Periodic minorants for the fluxonium potential φ² + 4 cos φ − 0.4 cos 2φ

A Josephson junction shunted by an inductor, at half a flux quantum, has H = 4n² + V in units of its charging energy, with V = φ² + 4 cos φ − 0.4 cos 2φ. Here n = −i d/dφ, and φ runs over the whole line. Bound the two lowest levels, E₀ and E₁.

Bounds, including those on π² and E₁ − E₀, are rounded outwards (lower ones down, upper ones up). Gaps come from the printed numbers.

Replacing the cosines by −4.4 leaves an oscillator of frequency 4, so E₀ ≥ −2.40 and E₁ ≥ 1.60. To do better, take a whole number M, put z = cos(φ/M), and keep the first J of the positive terms in φ² = M²[2(1 − z) + (1/3)(1 − z)² + (4/45)(1 − z)³ + …], for |φ| ≤ πM. Neumann cuts at ±πM only lower the levels, so in each parity the lesser of the inner level and the least V outside is a lower bound. With M = 2, V > 34.8 outside, as π² > 9.8, and J = 1 gives V ≥ −3.2z⁴ + 11.2z² − 8z + 3.6 inside. The inner problem's lowest even and odd states ψ have the sign of a factor G, so μₜ = ∫zᵗGψ dφ are moments of a positive measure (Handy and Bessis). Write (H − E)Gh(z) = GR, with primes for d/dz. Then ∫GRψ dφ = 0 is their recursion.
For E₀, with G = 1 and μ₀ = 1:
  R = (z² − 1)h″ + zh′ + (−3.2z⁴ + 11.2z² − 8z + 3.6 − E)h
  −3.2μₜ₊₄ + 11.2μₜ₊₂ − 8μₜ₊₁ + [0.2(5t² + 18) − E]μₜ − t(t − 1)μₜ₋₂ = 0
  μ₄ = (18 − 5E − 40μ₁ + 56μ₂)/16
  μ₅ = (23μ₁ − 5Eμ₁ − 40μ₂ + 56μ₃)/16
  μ₆ = (106 − 35E − 280μ₁ + 468μ₂ − 10Eμ₂ − 80μ₃)/32
At E = 3.52,
  h = −z⁶ + 200z⁵ − 30z⁴ − 650z³ + 1020z + 640
  h′ = −6z⁵ + 1000z⁴ − 120z³ − 1950z² + 1020
  h″ = −30z⁴ + 4000z³ − 360z² − 3900z
  R = 3.2z¹⁰ − 640z⁹ + 84.8z⁸ + 4328z⁷ − 1972.08z⁶ − 5288z⁵ + 2699.6z⁴ + 1522z³ − 632z² − 118.4z + 51.2
R is positive for −1 < z < 1, with minimum 2.3 at z ≈ 0.911. As h > 0 too, the local energy E + R/h exceeds E, and E₀ > 3.52 (Barta).
For E₁, with G = sin(φ/4) and μ₀ = 1:
  R = (z² − 1)h″ + (2z + 1)h′ + (−3.2z⁴ + 11.2z² − 8z + 3.85 − E)h
  −3.2μₜ₊₄ + 11.2μₜ₊₂ − 8μₜ₊₁ + [0.05(20t² + 20t + 77) − E]μₜ + tμₜ₋₁ − t(t − 1)μₜ₋₂ = 0
  μ₄ = (77 − 20E − 160μ₁ + 224μ₂)/64
  μ₅ = (20 + 117μ₁ − 20Eμ₁ − 160μ₂ + 224μ₃)/64
  μ₆ = (459 − 140E − 1040μ₁ + 1962μ₂ − 40Eμ₂ − 320μ₃)/128
At E = 4.75,
  h = z⁶ + 3z⁵ − 3.2z⁴ − 10z³ + 5.36z² + 22z + 12.07
  h′ = 6z⁵ + 15z⁴ − 12.8z³ − 30z² + 10.72z + 22
  h″ = 30z⁴ + 60z³ − 38.4z² − 60z + 10.72
  R = −3.2z¹⁰ − 9.6z⁹ + 21.44z⁸ + 57.6z⁷ − 35.892z⁶ − 63.5z⁵ + 25.288z⁴ + 19.72z³ − 5.08z² − 1.64z + 0.417
R is positive for −1 < z < 1, with minimum 0.028 at z ≈ 0.264. Also h > 0, so E₁ > 4.75.

The table has the best bounds found for other M and J too, each with an exactly checked h. Diagonalization guides the choice of M, E and the highest moment, and the times leave out the lower orders run first. The gap is from E₀'s lower bound to its best upper bound, which is given below, relative to E₁ − E₀ ≈ 1.65.

M | J | highest moment in either parity | E₀ ≥ | E₁ ≥ | gap | seconds
2 | 1 | 12 | 3.55 | 4.77 | 0.18 | 0.2
2 | 2 | 16 | 3.796 | 5.33 | 0.036 | 0.2
3 | 1 | 16 | 3.73 | 5.19 | 0.076 | 0.3
3 | 3 | 24 | 3.8533 | 5.5011 | 0.0012 | 0.5
4 | 4 | 32 | 3.855159 | 5.50698 | 2.6×10⁻⁵ | 1
5 | 8 | 40 | 3.855202339 | 5.507133098 | 1.3×10⁻⁸ | 3

For M = 3 and J = 3 the potential is −12.8z⁶ + 19.2z⁴ + 15.2z³ − 1.8z² − 38.4z + 22.2. Moments up to z⁸, z¹², z¹⁶, z²⁰ and z²⁴ give E₀ ≥ 2.87, 3.821, 3.8523, 3.8532 and 3.8533.

From above, a Gaussian of variance v, and φ times it, have the energies
  1/v + v + 4 exp(−0.5v) − 0.4 exp(−2v)
  3/v + 3v + 4(1 − v) exp(−0.5v) − 0.4(1 − 4v) exp(−2v)

oscillator states of each parity | v | E₀ ≤ | E₁ ≤
1 | 2 | 3.97 | 6.08
4 | 0.7 | 3.855249 | 5.50725
12 | 0.7 | 3.855202361 | 5.507133124
45 | 0.4 | 3.855202361 | 5.507133124

So the best bounds put the transition energy E₁ − E₀ in [1.651930737, 1.651930785].